Delsarte–Yudin bounds for 51 particles on the sphere S⁴ with the Riesz repulsion 1/√r

N = 51 classical particles lie on the unit sphere in ℝ⁵, and r is the chord between two. The energy E sums 1/√r over all 1275 pairs, and E₀ is its minimum.

Bounds are rounded outwards (lower ones down, upper ones up). Gaps come from the printed bounds, and shares of the gap are rounded so that they add up.

With t = x·y = 1 − r²/2, a pair has f(t) = 1/(2 − 2t)^(1/4). The zonal polynomials of S⁴ are P₁ = t, P₂ = (5t² − 1)/4, P₃ = (7t³ − 3t)/4, P₄ = (21t⁴ − 14t² + 1)/8, P₅ = (33t⁵ − 30t³ + 5t)/8, P₆ = (429t⁶ − 495t⁴ + 135t² − 5)/64, … By the addition theorem, each structure factor S_k = 1 + (2/51) Σ_pairs P_k(t) is a sum of squares. For h = Σ c_k P_k,
E = 1300.5 c₀ − 25.5 h(1) + Σ_pairs (f − h) + 25.5 Σ_(k≥1) c_k S_k,
so E₀ ≥ 1300.5 c₀ − 25.5 h(1) if h ≤ f and c₁, c₂, … ≥ 0.

Where should h touch f? The uniform moments are ⟨t^j⟩ = 0, 1/5, 0, 3/35, 0, 1/21, 0, … If S₁ to S_m vanished, a particle's 50 partners would have Σ t^j = 51⟨t^j⟩ − 1 = −1, 46/5, −1, 118/35, −1, 10/7, −1, … up to j = m. Rule m, the Gauss or Radau quadrature for these sums, puts w partners at each root t of a polynomial. As f's derivatives are nonnegative, its Hermite interpolant there is an h ≤ f. Each has c_k ≥ 0, and proves E₀ ≥ 25.5 Σ w f. The last column is the rule's own 1 + Σ w P_(m+1)(t), which no real configuration can make negative. All entries are calculated from the unrounded t and w.
m | polynomial | t (w) | f(t) | lower bound | S_(m+1)
1 | 50t + 1 | −0.020 (50) | 0.8367 | 1066.8 | −11
2 | (t + 1)(245t − 41) | −1 (8.02), 0.167 (41.98) | 0.7071, 0.8803 | 1086.9 | −12
3 | 225t² + 20t − 41 | −0.474 (23.58), 0.385 (26.42) | 0.7632, 0.9495 | 1098.59 | −4.2
4 | (t + 1)(287t² − 42t − 41) | −1 (2.2), −0.312 (26.89), 0.458 (20.91) | 0.7071, 0.7857, 0.9801 | 1101.05 | −3.5
5 | 217t³ + 70t² − 73t − 10 | −0.706 (8.97), −0.128 (24.49), 0.511 (16.54) | 0.7357, 0.8160, 1.006 | 1102.116 | −0.12
6 | (t + 1)(441t³ + 133t² − 147t − 19) | −1 (0.11), −0.693 (9.19), −0.121 (24.27), 0.513 (16.43) | 0.7071, 0.7372, 0.8172, 1.006 | 1102.131 | 3.7
At m = 7, 21t⁴ + 420t³ + 126t² − 140t − 19 has a root outside (−1, 1). Rule 6 has S₈ = 2.6, S₉ = −1.5, S₁₀ = 0.58, S₁₁ = 1.4, S₁₂ = 1.1.

For an explicit h of degree 5, round the nodes to −0.7, −0.7, −0.1, −0.1, 0.5, 0.5 (doubled where h is tangent). Calculated unrounded and shown to 6 decimals, f's divided differences are
order 0: 0.736428, 0.736428, 0.821097, 0.821097, 1, 1
order 1: 0.108298, 0.141115, 0.186613, 0.298172, 0.5
order 2: 0.054694, 0.07583, 0.185932, 0.33638
order 3: 0.035227, 0.091751, 0.250746
order 4: 0.047103, 0.132496
order 5: 0.071161
h = 0.736428 + 0.108298(t + 0.7) + 0.054694(t + 0.7)² + 0.035227(t + 0.7)²(t + 0.1) + 0.047103(t + 0.7)²(t + 0.1)² + 0.071161(t + 0.7)²(t + 0.1)²(t − 0.5)
= 0.840819 + 0.208702t + 0.124493t² + 0.109169t³ + 0.12538t⁴ + 0.071161t⁵
= 0.876465 + 0.272432 P₁ + 0.166464 P₂ + 0.099349 P₃ + 0.047764 P₄ + 0.017251 P₅.
Here f − h = (t + 0.7)²(t + 0.1)²(t − 0.5)² f⁽⁶⁾(ξ)/720 ≥ 0, h(1) = 1.479725 and E₀ ≥ 1102.10.

Rule 6 violates S₉ ≥ 0. Linear programs go further, with h ≤ f proved in interval arithmetic.
degree | k > 6 held at S_k ≈ 0 | nearest shells t (w) with w ≥ 0.01, uncertified | lower bound | next S_k ≤ −0.002 (k ≤ 22) | seconds
9 | 9 | −0.457 (7.36), −0.073 (21.12), 0.519 (15.85) | 1102.193 | S₁₀ = −0.25 | 0.08
10 | 9, 10 | −0.406 (7.76), −0.064 (20.06), 0.519 (15.81) | 1102.195 | – | 0.08

The best of 1000 numerical descents has, numerically, 36 kinds of site, with t from −0.971 to 0.628. Its verified energy gives 1102.195 ≤ E₀ ≤ 1102.403. Random positions average 1124.02, so the correlation energy (the amount that the upper bound saves) is 21.62. Relative to the correlation energy, the gap is 165% at degree 1, 72% at 2, 18% at 3, 6.3% at 4, 1.3% at 5, 1.3% at 6, 0.97% at 9 and 0.96% at 10.

Of the remaining gap of 0.208, Σ (f − h) supplies 68.2% (all shares are uncertified, and from unrounded values). Here the trial's pairs are assigned to the relaxed optimum's nearest shell in t:
r | partners, relaxed | partners, trial | share of gap
0.981 | 15.8 | 16.24 | 48.4%
1.459 | 20.1 | 19.1 | 9.6%
1.677 | 7.76 | 8.2 | 1.3%
1.871 | 6.37 | 6.47 | 8.9%
The S_k supply 31.8%. Forbidding P_k at degree 10 adds the last column to the relative gap. A 0 means zero within the solvers' tolerance.
k | c_k | relaxed S_k | trial S_k | share of gap | loss
1 | 0.273 | 0 | 1.3×10⁻⁸ | under 0.1% | 674%
2 | 0.167 | 0 | 0.00041 | 0.8% | 141%
3 | 0.100 | 0 | 0.0020 | 2.4% | 57%
4 | 0.0482 | 0 | 0.014 | 8.5% | 16%
5 | 0.0173 | 0 | 0.030 | 6.3% | 4.3%
6 | 0 | 0.32 | 0.79 | 0% | 0
7 | 0 | 3.3 | 2.8 | 0% | 0
8 | 0 | 1.9 | 1.5 | 0% | 0
9 | 0.00269 | 0 | 0.30 | 10.0% | 0.29%
10 | 0.000473 | 0 | 0.65 | 3.8% | 0.0071%

No slack term can exceed the gap, so a ground state has every r ≥ 0.4 (by interval bounds on the last f − h; the trial's least is 0.862) and S₁ ≤ 0.208/(25.5c₁) ≤ 0.030, or |Σx| ≤ 1.3.